O(5) quantum rotors on the body-centred tetragonal lattice

Each site of the infinite body-centred tetragonal lattice (square layers, each site above the centre of a square) has a unit vector n with 5 components, whose squared angular momentum L² has levels l(l + 3). A site has 4 in-plane bonds and 8 interlayer bonds.
H = ½ Σ L_i² − (2/3) Σ_in-plane n_i·n_j − (1/3) Σ_interlayer n_i·n_j.
Bound the ground-state energy per site, e.

Bounds are rounded outwards (lower ones down, upper ones up). Gaps come from the printed bounds.

Write the coupling as −(8/3)n·γn, where the matrix γ has 1/8 on in-plane bonds and 1/16 on interlayer bonds. Then −1 ≤ γ ≤ 1, and dropping L² gives e ≥ −8/3. Next give each bond the share |γ_ij| of its ends' kinetic energy. Its ground state is rotation invariant, and there it is |γ_ij| times the pendulum L² − (16/3) cos θ, with cos θ = n_i·n_j, which is tridiagonal on the zonal harmonics C_l, since cos θ C_l = ((l + 3)C_(l+1) + l C_(l−1))/(2l + 3). Its off-diagonal entries are negative, so putting any positive numbers in place of the C_l bounds it by the least ratio of a row's value to its C_l. Successive ratios C_l/C_(l−1) = 0.231, 0.142, 0.114, 1, 1, … give at least −1.233. The shares add up to ½ per site, so e ≥ −0.617.

Completing a square gives L_i² ≥ div F_i − F_i² for any tangent field F_i. For a matrix B = b(γ), let F_i be the part of (Bn)_i tangent to the sphere, and s = n_i·(Bn)_i. Then L_i² ≥ 4(B_ii − s) + s² − (Bn)_i², and s² − 4s ≥ −4. What is left of H is a quadratic form in unit vectors, which its extreme eigenvalue bounds, so
e ≥ 2 tr b − 2 − ½ max(b² + (16/3)γ),
with the trace taken per site and the maximum over −1 ≤ γ ≤ 1. Closed walks, with steps u = 1/8 and v = 1/16, give tr γ² = 4u² + 8v² = 3/32, tr γ³ = 48uv² = 3/128, tr γ⁴ = 36u⁴ + 288u²v² + 216v⁴ = 243/8192, tr γ⁵ = 1440u³v² + 2880uv⁴ = 135/8192 and tr γ⁶ = 400u⁶ + 7200u⁴v² + 26640u²v⁴ + 8000v⁶ ≈ 0.0152, while tr γ = 0.
b = 2.47 − 1.08γ has tr b = 2.47 and b² + (16/3)γ = 6.1009 − (7/3750)γ + 1.1664γ² ≤ 7.27, so e ≥ −0.695.
b = 2.4 − 1.17γ − 0.57γ² has tr b ≈ 2.34656 and b² + (16/3)γ = 5.76 − (106/375)γ − 1.3671γ² + 1.3338γ³ + 0.3249γ⁴ ≤ 5.774, so e ≥ −0.194.
b = 2.37 − 1.13γ − 0.46γ² − 0.25γ³ has tr b ≈ 2.32102 and b² + (16/3)γ = 5.6169 − (343/15000)γ − 0.9035γ² − 0.1454γ³ + 0.7766γ⁴ + 0.23γ⁵ + 0.0625γ⁶ ≤ 5.618, so e ≥ −0.167.
The spherical model's b = √(16/3 − (16/3)γ) has tr b ≥ 2.2727 by Gauss quadrature, so e ≥ −0.122, which is the spin-wave energy less 2.

From above, independent rotors with |ψ|² = exp(κ cos θ) have ⟨cos θ⟩ = m(κ) = I_(5/2)(κ)/I_(3/2)(κ) and energy ½κm − (8/3)m². At κ = 1.1, m = 0.2128 and e ≤ −0.003. Let h = (16/3)γn. The Jastrow state |ψ|² = exp(½β Σ n·h) has, by parts, the energy (½β − ½)⟨n·h⟩. Take β = 0.44. Given the neighbours, n·h has the mean |h|m(β|h|). As m(x)/x falls, |h| ≤ 16/3, and ⟨h²⟩ ≥ 8/3 by Griffiths' inequality, ⟨n·h⟩ ≥ ½m(176/75) ≥ 0.2048, and e ≤ −0.057. Let |ψ|² be the distribution of the directions of Gaussian vectors, each component with covariance R = (16/3 + 0.69 − (16/3)γ)^(−1/2). Their correlation ρ ≥ 0.07362 and 0.04918 across bonds gives ⟨n_i·n_j⟩ = (128/(45π))ρ ₂F₁(½, ½; 7/2; ρ²) ≥ 0.06668 and 0.04453. The kinetic energy is ⅛ of the Fisher information under rotations, which forgetting the lengths can't raise. So it is at most (5/2)(R_ii (R⁻¹)_ii − 1) ≤ 0.08312, and e ≤ 0.08312 − 4/3 × 0.06668 − 4/3 × 0.04453 ≤ −0.065.

The table collects the lower bounds, by the degree of b. Gaps to −0.065 are relative to the best trial state's |e|, 0.065.
method | e ≥ | gap | seconds
single bonds | −0.617 | 849% | –
degree 1 | −0.695 | 969% | 0.007
degree 2 | −0.194 | 198% | 0.01
degree 3 | −0.167 | 157% | 0.01
degree 5 | −0.133 | 105% | 0.03
degree 8 | −0.124 | 91% | 0.08
square root | −0.122 | 88% | 0.2
So −0.122 ≤ e ≤ −0.065. Second-order perturbation theory gives −(2 × 4/9 + 4 × 1/9)/20 ≈ −0.067, which isn't excluded. Spin waves give −8/3 + 2 × 2.273 ≈ 1.88, above a trial state.

With N components, the coupling scaled as N(N − 1), and the better lower bound's gap relative to the size of the upper bound:
N | factor | e ≥ (bonds) | e ≥ (square root) | e ≤ | state | gap
2 | 0.1 | −0.0643 | −0.0324 | −0.0059 | Jastrow | 449%
3 | 0.3 | −0.1889 | −0.0552 | −0.0175 | Jastrow | 215%
9 | 3.6 | −2.180 | −0.352 | −0.259 | Gaussian | 36%
16 | 12 | −7.205 | −1.076 | −0.914 | Gaussian | 18%
32 | 49.6 | −29.65 | −4.25 | −3.91 | Gaussian | 8.7%